Blume–Capel model on the triangles-in-kagome lattice, with J₁, J₁′, h and D

The infinite triangles-in-kagome lattice has sites (2,0), (0,2), (2,2) of type A and (−1,−1), (2,−1), (1,1), (2,1), (−1,2), (1,2) of type B, repeated with periods (4,0) and (0,4), with metric R² = x² + xy + y². Each site has a spin S = 0 or ±1, and H = Σ J SᵢSⱼ + Σ D Sᵢ² − Σ h Sᵢ, counting each pair once, with couplings labelled by symmetry class.

class | R² | example | pairs per site
1 | 1 | (2,0) to (1,1), A–B | 4/3
1′ | 1 | (1,1) to (2,1), B–B | 2/3

Bound the ground-state energy per site, E₀, for (J₁, J₁′, h, D) = (−5, −3, 1, 3), (5, 5, 19, 3) and (12, 13, 3, 6).

With spatial averages M = ⟨S⟩, Q = ⟨S²⟩ and C = ⟨SᵢSⱼ⟩, the energy per site is E = (4/3)J₁C₁ + (2/3)J₁′C₁′ − (1/3)hM_A − (2/3)hM_B + (1/3)DQ_A + (2/3)DQ_B. An inequality that holds in every state of a small cluster can be averaged over all the cluster's symmetry images. That makes it a linear constraint on these moments in any configuration, periodic or not. Below, a, b, c, … are the values on a cluster's sites, in order, and brackets give the classes of their pairs. Each step adds a constraint that the last optimum violates, and minimizes E again. The steps were picked from a wider search, with the final certificate known.

For (−5, −3, 1, 3), E = −(1/3)M_A − (2/3)M_B + Q_A + 2Q_B − (20/3)C₁ − 2C₁′. Term by term, E ≥ −29/3 at the moments (M_A, M_B, Q_A, Q_B, C₁, C₁′) = (1, 1, 0, 0, 1, 1).
On the site a (1,1) [type B], the integer N = a has ⟨N⟩ = M_B and ⟨N²⟩ = Q_B, so N(N−1) ≥ 0 gives L₁ = −M_B + Q_B ≥ 0. It was −1 at the last optimum; now linear programming gives E ≥ −9 at (1, 0, 0, 0, 1, 1).
On (2,0) [type A], (a)(a−1) ≥ 0 gives L₂ = −M_A + Q_A ≥ 0. It was −1; now E ≥ −26/3 at (0, 0, 0, 0, 1, 1).
On (2,0), (1,1) [types AB; in class 1], (a−b)(a−b−1) ≥ 0 gives L₃ = −M_A + M_B + Q_A + Q_B − 2C₁ ≥ 0. It was −2; now E ≥ −23/3 at (−1, 1/2, 0, 1/2, 1, 1).
On the sites of L₃, (a−b)(a−b+1) ≥ 0 gives L₄ = M_A − M_B + Q_A + Q_B − 2C₁ ≥ 0. It was −3; now E ≥ −20/3 at (1, 1, 1, 1, 1, 1).
The certificate is E + 20/3 = L₁ + (2/3)L₃ + (1/3)L₄ + (14/3)(1 − C₁) + 2(1 − C₁′), in which no term is negative. From above, a search of periodic cells suggests S = +1 everywhere. Per cell SᵢSⱼ sums to 12 over 12 and 6 over 6 pairs, which matches the optimum, so E₀ = −20/3.
Relative to the ordering energy (a uniformly random configuration’s energy minus this one’s), 2 + 20/3 = 26/3, the gap went 35%, 27%, 23%, 12%, 0, and dropping one constraint reopens it to 15% (L₃) or 12% (L₄). Dropping just L₁ costs nothing. For general couplings the multipliers are (3h + D)/6 on L₁, (3h − D)/6 on L₂, (D − h)/3 on L₃, (D − h)/6 on L₄, (3h − 4J₁ − 3D)/3 on (1 − C₁) and −2J₁′/3 on (1 − C₁′). Varying h alone, the proof holds for 1 ≤ h ≤ 3.

For (5, 5, 19, 3), E = −(19/3)M_A − (38/3)M_B + Q_A + 2Q_B + (20/3)C₁ + (10/3)C₁′. With L₁ to L₄, E ≥ −26 at (1, 1, 1, 1, −1, −1).
On the sites of L₃, (a+b−1)(a+b−2) ≥ 0 gives L₅ = 2 − 3M_A − 3M_B + Q_A + Q_B + 2C₁ ≥ 0. It was −4; now E ≥ −158/9 at (−1/3, 1, 1, 1, −1, −1).
On (1,1), (2,1) [types BB; in class 1′], (a+b−1)(a+b−2) ≥ 0 gives L₆ = 1 − 3M_B + Q_B + C₁′ ≥ 0. It was −2; now E ≥ −40/3 at (1/3, 1/3, 1, 1, −1, −1).
On the sites of L₃, (a+b)(a+b−1) ≥ 0 gives L₇ = −M_A − M_B + Q_A + Q_B + 2C₁ ≥ 0. It was −2/3; now E ≥ −109/9 at (2/3, 1/3, 1, 1, −1/2, −1).
On the sites of L₆, (a+b)(a+b−1) ≥ 0 gives L₈ = −M_B + Q_B + C₁′ ≥ 0. It was −1/3; now E ≥ −23/2 at (1/2, 1/2, 1, 1, −1/2, −1/2).
On the sites of L₃, −a − b + ab ≥ −1 in all 3² states, so L₉ = 1 − M_A − M_B + C₁ ≥ 0. It was −1/2; now E ≥ −9 at (1/4, 1/2, 1/4, 1, −1/4, −1/2).
On the sites of L₆, −a − b + ab ≥ −1 in all 3² states, so L₁₀ = 1 − 2M_B + C₁′ ≥ 0. It was −1/2; now E ≥ −8 at (1/2, 1/2, 1/2, 1/2, 0, 0).
On the equilateral triangle a (2,0), b (1,1), c (2,1) [types ABB; ab, ac in class 1; bc in 1′], (a+b+c−1)(a+b+c−2) ≥ 0 gives L₁₁ = 2 − 3M_A − 6M_B + Q_A + 2Q_B + 4C₁ + 2C₁′ ≥ 0. It was −1; now E ≥ −22/3 at (1, 1/2, 1, 1/2, 1/2, 0).
The certificate is E + 22/3 = (2/3)L₁ + (1/3)L₂ + 4L₉ + 2L₁₀ + (2/3)L₁₁. Take S = 0 where 2x + y ≡ 0 mod 4; otherwise S = +1 (9-site cell). Per cell SᵢSⱼ sums to 4 over 12 and 2 over 6 pairs, and the moments are (2/3, 2/3, 2/3, 2/3, 1/3, 1/3), so E₀ = −22/3.
Relative to the ordering energy, 2 + 22/3 = 28/3, the gap went 200%, 110%, 64%, 51%, 45%, 18%, 7.1%, 0, and dropping one constraint reopens it to 12% (L₉), 7.1% (L₁₀) or 7.1% (L₁₁). Dropping just L₁ or L₂ costs nothing.

For (12, 13, 3, 6), E = −M_A − 2M_B + 2Q_A + 4Q_B + 16C₁ + (26/3)C₁′. With L₁ to L₁₁, E ≥ −65/3 at (−1, −1, 0, 0, −1, −1).
On the sites of L₃, (a+b)(a+b+1) ≥ 0 gives L₁₂ = M_A + M_B + Q_A + Q_B + 2C₁ ≥ 0. It was −4; now E ≥ −55/3 at (1/3, −1/3, 1, 1, −1, −1).
On the sites of L₁₁, (a+b+c)(a+b+c−1) ≥ 0 gives L₁₃ = −M_A − 2M_B + Q_A + 2Q_B + 4C₁ + 2C₁′ ≥ 0. It was −8/3; now E ≥ −35/3 at (1/3, −1, 1, 1, −2/3, −1).
On the sites of L₁₁, (a+b+c)(a+b+c+1) ≥ 0 gives L₁₄ = M_A + 2M_B + Q_A + 2Q_B + 4C₁ + 2C₁′ ≥ 0. It was −10/3; now E ≥ −20/3 at (1, −1/2, 1, 1, −1/4, −1).
On the sites of L₁₁, ab + ac + bc ≥ −1 in all 3³ states, so L₁₅ = 1 + 2C₁ + C₁′ ≥ 0. It was −1/2; now E ≥ −14/3 at (1, −1/2, 1, 1/2, 0, −1).
On (1,1), (2,1), (1,2) [types BBB; all pairs in class 1′], ab + ac + bc ≥ −1 in all 3³ states, so L₁₆ = 1 + 3C₁′ ≥ 0. It was −2; now E ≥ −38/9 at (1, −1/2, 1, 1/2, −1/3, −1/3).
The certificate is E + 38/9 = (3/2)L₁₃ + (1/2)L₁₄ + 4L₁₅ + (2/9)L₁₆. Take S = −1 at (2,0), (1,2), (3,2); S = +1 at (2,1), (0,2), (2,3); otherwise S = 0, with periods (4,0), (0,4) (9-site cell). Per cell SᵢSⱼ sums to −4 over 12 and −2 over 6 pairs, and the moments are (0, 0, 2/3, 2/3, −1/3, −1/3), so E₀ = −38/9.
Relative to the ordering energy, 4 + 38/9 = 74/9, the gap went 212%, 172%, 91%, 30%, 5.4%, 0, and dropping one constraint reopens it to 18% (L₁₃), 14% (L₁₄), 24% (L₁₅) or 5.4% (L₁₆).

The searches whose results were kept took 0.2 s.